An exciton in a polarizable monolayer

The Rytova–Keldysh attraction with screening length r₀ = 0.5 is v = ∫₀^∞ e^(−t) dt/√(r² + 0.25t²). In excitonic units the relative motion in the continuum plane has H = −½∇² + V, with V = −v. Enclose E, the lowest level with angular momentum m = 2.

Bounds are rounded outwards (lower ones down, upper ones up), and coefficients so as to lower each tangent and raise the parabola. Gaps and percentages come from the printed numbers.

On radial functions, with measure r dr, H = −½(d²/dr² + (1/r)d/dr) + 2/r² + V. Near 0, v ≈ 2 ln(0.5615/r) + 4r, and far out v ≈ 1/r − 0.25/r³. Since V ≥ −1/r, the Coulomb level with no nodes, n = 5/2, gives E ≥ −1²/(2·2.5²) = −2/25. V is convex in 1/r, so it lies above its tangent at r = 6.4, −0.0018 − 0.9831/r. Hence E ≥ −0.0018 − 0.9831²/(2·2.5²) ≥ −0.0792. V is concave in r², so it lies below the parabola −0.1658 + 0.0006798r² that touches at r = 9. Its frequency is ω = √0.0013596, so E ≤ −0.1658 + 3ω ≤ −0.0551.

The positive function ψ = r² (r + 0.48)^(0.04128) exp(−0.396r) has
  Hψ/ψ = V − 0.078408 + 0.775/r + 0.23134688/(r + 0.48) + 0.0197879808/(r + 0.48)².
Interval arithmetic shows that this exceeds −0.079 everywhere, so by Barta's theorem E does too.
Some values, each from the unrounded v:
r | r·v | V | tangent | parabola | Hψ/ψ
0.2 | 0.538 | −2.69 | −4.92 | −0.166 | 1.49
0.8 | 0.846 | −1.06 | −1.23 | −0.165 | 0.0257
2 | 0.955 | −0.477 | −0.493 | −0.163 | −0.0718
4 | 0.986 | −0.247 | −0.248 | −0.155 | −0.0785
6 | 0.993 | −0.166 | −0.166 | −0.141 | −0.0786
8 | 0.996 | −0.125 | −0.125 | −0.122 | −0.0785
10 | 0.998 | −0.0998 | −0.100 | −0.0978 | −0.0784
20 | 0.999 | −0.0500 | −0.0510 | 0.106 | −0.0783
40 | 1.00 | −0.0250 | −0.0264 | 0.922 | −0.0783

Temple's E ≥ ⟨H⟩ − variance/(ρ − ⟨H⟩) needs a floor ρ under all but one level of m = 2. The tangent at r = 12, with n = 7/2, gives −0.00029 − 0.995²/(2·3.5²) ≥ −0.0407. That is used as ρ. The trial φ = r² (1 + 0.53r)exp(−0.53r) has Hφ = r² (0.8427 − 0.0744385r)exp(−0.53r) + Vφ, so ⟨H⟩ ≈ 0.08427 − 0.16187 = −0.07760, the first term being kinetic, with variance 1.41e-4. Subtracting 1.41e-4/0.0369 gives E ≥ −0.0815.

Lehmann's and Ritz's bounds from r² (1 + αr)exp(−αr), with a geometric sequence of α chosen afresh in each row. The moments (uncertified) are Ritz's, and the variance is that of the mixture with the highest Temple bound. Gaps are relative to the binding at the best upper bound.
functions | first α | ratio | ⟨r⟩ | ⟨v⟩ | variance | lower | upper | gap/binding | seconds, given the α
1 | 0.53 | – | 7.12 | 0.162 | 1.4e-4 | −0.0815 | −0.0776 | 0.050 | 0.007
2 | 0.46 | 2 | 7.73 | 0.153 | 8.5e-6 | −0.07855 | −0.07832 | 0.0029 | 0.008
3 | 0.46 | 2 | 7.73 | 0.153 | 5.5e-6 | −0.07845 | −0.07832 | 0.0017 | 0.009
5 | 0.3 | 1.5 | 7.69 | 0.154 | 1.9e-6 | −0.078363 | −0.078348 | 1.9e-4 | 0.01
8 | 0.3 | 1.5 | 7.69 | 0.154 | 4.0e-9 | −0.078348550 | −0.078348456 | 1.2e-6 | 0.02
12 | 0.3 | 1.3 | 7.69 | 0.154 | 1.0e-9 | −0.078348492 | −0.078348478 | 1.8e-7 | 0.02

So −0.078348492 ≤ E ≤ −0.078348478. Half of the variance comes from r < 1.9 with one function, and from r < 25 with 12. Relative to the binding energy, the earlier lower bounds fall short of the best upper one by 2.1% (Coulomb), 1.1% (tangent) and 0.83% (Barta). With reduced mass 0.2 and mean permittivity 6, the units are 1.59 nm and 151 meV, and the binding is about 11.8 meV.

Some low levels:
m, level | tangent | parabola | lower | upper
0, 1 | −1.012 | −0.407 | −0.767966 | −0.767942
1, 1 | −0.2076 | −0.1216 | −0.197026 | −0.197022
0, 2 | −0.2076 | −0.0551 | −0.155591 | −0.155553
2, 1 | −0.0792 | −0.0551 | −0.078349 | −0.078348
1, 2 | −0.0792 | −0.031 | −0.074742 | −0.074739
0, 3 | −0.0792 | −0.01997 | −0.06442 | −0.06431
So 2p lies at least 0.0414 below 2s, with which 1/r makes it degenerate. The first two s levels' upper bounds give binding energies in the ratio 4.9, against 9 for 1/r.